Proving Temple's hypothesis for ¹Σ⁺, ³Σ⁺ and ³Π in FB¹²⁺ at R = 1 bohr

Two electrons move in the continuum around fixed nuclei: F and B are a distance R apart, where R = 1. In atomic units Ĥ = h₁ + h₂ + 1/r₁₂, with h = −∇²/2 − 9/r_F − 5/r_B. Energies omit the nuclear repulsion, 45/1 = 45. The point group is C∞v, of whose rotations about the z axis only multiples of 45° are used to sort the states. In each of the sectors ¹Σ⁺ (totally symmetric), ³Σ⁺ and ³Π (transforming like x), the levels are E₀ ≤ E₁ ≤ …, with each multiplet counted once. How much repulsion must a bound on E₁ keep for Temple's inequality to bound E₀?

Bounds are rounded outwards (lower ones and ρ down, upper ones up). Gaps and widths come from the printed numbers, and the gaps are rounded up.

For a normalized ψ of K symmetrized correlated Gaussians, λ = ⟨Ĥ⟩ is an upper bound and r = (Ĥ − λ)ψ is the residual. If λ < ρ ≤ E₁, then (Ĥ − E₀)(Ĥ − ρ) ≥ 0, which gives Temple's E₀ ≥ λ − ‖r‖²/(ρ − λ). Even with half its kinetic energy, h is certified to stay above −95. So with T the electrons' kinetic energy and any s > 0, Ĥ + c ≥ (T + s)/2 for c = 190 + s/2. Dividing the product by Ĥ + c discounts the residual's short wavelengths, and gives the weighted bound E₀ ≥ λ − μ(ρ + c)/(ρ − λ) for a certified μ ≥ 2⟨r|(T + s)⁻¹|r⟩. Both norms are rounded up far enough to cover the rounding of λ.

The states of h below −4.95 are counted by the eigenvalues above 1 of its Birman–Schwinger kernel. Expanding that in 1300 Sturmians, with a bound on the rest, shows that eigenvalue number 28 is at most 0.98, so there are only 27: 9×σ + 5×π + 3×δ + φ. Gaussian orbitals |i⟩ approximate those, and 2×π + 4×σ more, marked °, allow for correlation. Bounds on their residuals prove h ≥ Σ eᵢ|i⟩⟨i| − 4.95(1 − P), where P projects on all 35. These are the main ones used below, with their radius about the centre of charge, their mean inverse distance from each kind of centre (which shows where they sit) and their e:

orbital | √⟨r²⟩ | ⟨1/r_F⟩ | ⟨1/r_B⟩ | e
1σ | 0.403 | 9.00 | 1.00 | −45.544
2σ | 0.664 | 1.16 | 4.70 | −21.883
3σ | 0.572 | 2.25 | 2.03 | −15.523
1π | 0.650 | 2.25 | 1.03 | −14.990
4σ | 0.86 | 2.34 | 0.76 | −13.868
2π | 0.91 | 1.21 | 1.51 | −10.459
5σ | 1.2 | 0.92 | 1.37 | −9.378
3π | 1.3 | 1.10 | 0.70 | −7.704
6σ | 1.0 | 1.28 | 1.41 | −7.537
4π | 1.3 | 0.98 | 1.04 | −6.669
5π | 1.7 | 0.74 | 0.81 | −5.862
10σ° | 0.90 | 2.46 | 3.02 | −3.680
11σ° | 0.88 | 3.65 | 1.82 | −2.672
7π° | 0.84 | 3.74 | 1.22 | −0.568
13σ° | 0.98 | 3.38 | 4.65 | 0.564

Without repulsion a configuration has its bare energy, the sum of its e. A state with an electron outside P is only known to lie above −45.544 − 4.95 = −50.494, a ceiling on every bound from these orbitals. Bazley's projection restores part of the repulsion: by Cauchy–Schwarz, 1/r₁₂ is at least the operator that is (Q r₁₂ Q)⁻¹ on a set Q of configurations and 0 elsewhere, so that replacement lowers every level. A bound is set either by an eigenvalue of the matrix inside Q or by something left outside. Q starts from the lowest two configurations. Each later step adds the lowest one outside if that holds the bound down, and otherwise the one that gains most at that step. The first few give a certificate: with their bare energies D on a diagonal and a rounded matrix M ≥ Q r₁₂ Q, completing squares in D + M⁻¹ − x leaves as many negative ones as there are eigenvalues below x. That is done with the exact M⁻¹ and shown rounded, without terms under 0.0005, and rounding M and x can leave it a little below the table's row for the same configurations. The conclusions use each table's last row, and not these short certificates. Each table also shows how far below λ the two bounds on E₀ fall with that ρ, rounded up.

¹Σ⁺ has 13·14/2 (σ⊗σ) + 7·8/2 (π⊗π) + 3·4/2 (δ⊗δ) + 1·2/2 (φ⊗φ) = 126 configurations. With K = 128 (8.3 s), λ = −85.5538895, ‖r‖² = 32.7, s = 50, c = 215 and μ = 3.55×10⁻⁶.

added to Q | its bare energy | ρ set by | ρ | ρ − λ | Temple gap | weighted gap
nothing |  | 1σ 2σ | −67.43 | 18.1238895 | 1.81 | 0.0000290
(1σ)² | −45.544 − 45.544 = −91.088 | 1σ 2σ | −67.43 | 18.1238895 | 1.81 | 0.0000290
1σ 2σ | −45.544 − 21.883 = −67.427 | Q's matrix | −66.39 | 19.1638895 | 1.71 | 0.0000276
1σ 3σ | −45.544 − 15.523 = −61.067 | Q's matrix | −66.35 | 19.2038895 | 1.71 | 0.0000275
1σ 5σ | −45.544 − 9.378 = −54.922 | Q's matrix | −66.34 | 19.2138895 | 1.71 | 0.0000275
2σ 3σ | −21.883 − 15.523 = −37.406 | Q's matrix | −66.34 | 19.2138895 | 1.71 | 0.0000275
1σ 13σ° | −45.544 + 0.564 = −44.980 | Q's matrix | −66.34 | 19.2138895 | 1.71 | 0.0000275
all 126 |  | Q's matrix | −66.31 | 19.2438895 | 1.70 | 0.0000275

Dropping the repulsion already gives ρ > λ. For the first three, with x = −66.348:

rows of M | rows of M⁻¹, to four decimals | diagonal of D + M⁻¹ − x
0.244  −0.019  −0.045 | 4.1694  0.1398  0.3259 | −20.5706
−0.019  0.965  −0.171 | 0.1398  1.0917  0.2973 | 0.0127
−0.045  −0.171  0.649 | 0.3259  0.2973  1.6418 | 6.9228

The quadratic form is about −20.571(v₁ − 0.007v₂ − 0.016v₃)² + 6.928(v₃ + 0.043v₂)² + 0.0007v₂². Outside Q nothing is below 1σ 4σ at −59.412, so E₁ ≥ −66.348.

³Σ⁺ has 13·12/2 (σ⊗σ) + 7·6/2 (π⊗π) + 3·2/2 (δ⊗δ) = 102 configurations. With K = 256 (24 s), λ = −66.270753, ‖r‖² = 22.3, s = 50, c = 215 and μ = 1.32×10⁻⁵.

added to Q | its bare energy | ρ set by | ρ | ρ − λ | Temple gap | weighted gap
nothing |  | 1σ 3σ | −61.07 | 5.200753 | 4.29 | 0.000391
1σ 2σ | −45.544 − 21.883 = −67.427 | 1σ 3σ | −61.07 | 5.200753 | 4.29 | 0.000391
1σ 3σ | −45.544 − 15.523 = −61.067 | Q's matrix | −59.51 | 6.760753 | 3.30 | 0.000304
1σ 6σ | −45.544 − 7.537 = −53.081 | Q's matrix | −59.47 | 6.800753 | 3.28 | 0.000302
1σ 10σ° | −45.544 − 3.680 = −49.224 | Q's matrix | −59.44 | 6.830753 | 3.27 | 0.000301
1σ 11σ° | −45.544 − 2.672 = −48.216 | 1σ 4σ | −59.42 | 6.850753 | 3.26 | 0.000300
1σ 4σ | −45.544 − 13.868 = −59.412 | Q's matrix | −59.41 | 6.860753 | 3.26 | 0.000300
all 102 |  | Q's matrix | −59.29 | 6.980753 | 3.20 | 0.000295

Dropping the repulsion already gives ρ > λ. For the first three, with x = −59.464:

rows of M | rows of M⁻¹, to four decimals | diagonal of D + M⁻¹ − x
0.968  −0.164  0.042 | 1.0776  0.2616  −0.0044 | −6.8854
−0.164  0.673  −0.155 | 0.2616  1.6002  0.2197 | −0.0028
0.042  −0.155  1.079 | −0.0044  0.2197  0.9585 | 7.3415

The quadratic form is about 7.342(v₃ − 0.001v₁ + 0.030v₂)² − 6.885(v₁ − 0.038v₂)² + 0.0006v₂². Outside Q nothing is below 1σ 4σ at −59.412, so E₁ ≥ −59.464.

³Π has 13·7 (σ⊗π) + 7·3 (π⊗δ) + 3·1 (δ⊗φ) = 115 configurations. With K = 256 (35 s), λ = −58.53543, ‖r‖² = 25.8, s = 50, c = 215 and μ = 4.02×10⁻⁵. This ψ also reaches ³Φ, which Bazley's bound puts above −50.494.

added to Q | its bare energy | ρ set by | ρ | ρ − λ | Temple gap | weighted gap
nothing |  | 1σ 2π | −56.01 | 2.52543 | 10.3 | 0.00254
1σ 1π | −45.544 − 14.990 = −60.534 | 1σ 2π | −56.01 | 2.52543 | 10.3 | 0.00254
1σ 2π | −45.544 − 10.459 = −56.003 | Q's matrix | −55.00 | 3.53543 | 7.30 | 0.00182
1σ 5π | −45.544 − 5.862 = −51.406 | Q's matrix | −54.98 | 3.55543 | 7.26 | 0.00181
1σ 7π° | −45.544 − 0.568 = −46.112 | Q's matrix | −54.94 | 3.59543 | 7.18 | 0.00179
1σ 4π | −45.544 − 6.669 = −52.213 | Q's matrix | −54.91 | 3.62543 | 7.12 | 0.00178
4σ 2π | −13.868 − 10.459 = −24.327 | Q's matrix | −54.91 | 3.62543 | 7.12 | 0.00178
all 115 |  | Q's matrix | −54.89 | 3.64543 | 7.08 | 0.00177

Dropping the repulsion already gives ρ > λ. For the first three, with x = −54.974:

rows of M | rows of M⁻¹, to four decimals | diagonal of D + M⁻¹ − x
0.598  −0.133  −0.037 | 1.7286  0.2349  0.0658 | −3.8314
−0.133  1.038  −0.212 | 0.2349  1.0201  0.1301 | −0.0089
−0.037  −0.212  1.729 | 0.0658  0.1301  0.5957 | 4.1637

The quadratic form is about 4.164(v₃ + 0.016v₁ + 0.031v₂)² − 3.832(v₁ − 0.061v₂)² + 0.0011v₂². Outside Q nothing is below 1σ 3π at −53.248, so E₁ ≥ −54.974.

Below, E₀ is enclosed by λ and the smallest gap. Separate Ritz calculations bound E₁ from above. The width of E₀'s enclosure is given relative to the ionization energy (the ion's ground energy, from a separate trial function, less this level's upper bound: −45.509 + 85.553 = 40.044 for ¹Σ⁺, −45.509 + 66.270 = 20.761 for ³Σ⁺, −45.509 + 58.535 = 13.026 for ³Π).

sector | leading configurations of E₀ → E₁ (uncertified) | E₀ | width | E₁ | E₁ − E₀
¹Σ⁺ | (1σ)² (over 99%) → 1σ 2σ (over 99%) | [−85.5539170, −85.5538895] | 0.000069% | [−66.31, −66.246] | [19.243, 19.308]
³Σ⁺ | 1σ 2σ (over 99%) → 1σ 3σ (98%) | [−66.271048, −66.270753] | 0.0014% | [−59.29, −59.197] | [6.980, 7.075]
³Π | 1σ 1π (98%) → 1σ 2π (98%) | [−58.53720, −58.53543] | 0.014% | [−54.89, −54.805] | [3.645, 3.733]

The second Ritz value of ψ's Gaussians, −65.716 in ¹Σ⁺ and −59.194 in ³Σ⁺, is above E₁ and would be a false ρ. The lowest triplet is ³Σ⁺, as the same methods give ³Π ≥ −58.53720, ³Δ ≥ −53.008 and at least −50.494 in every other sector.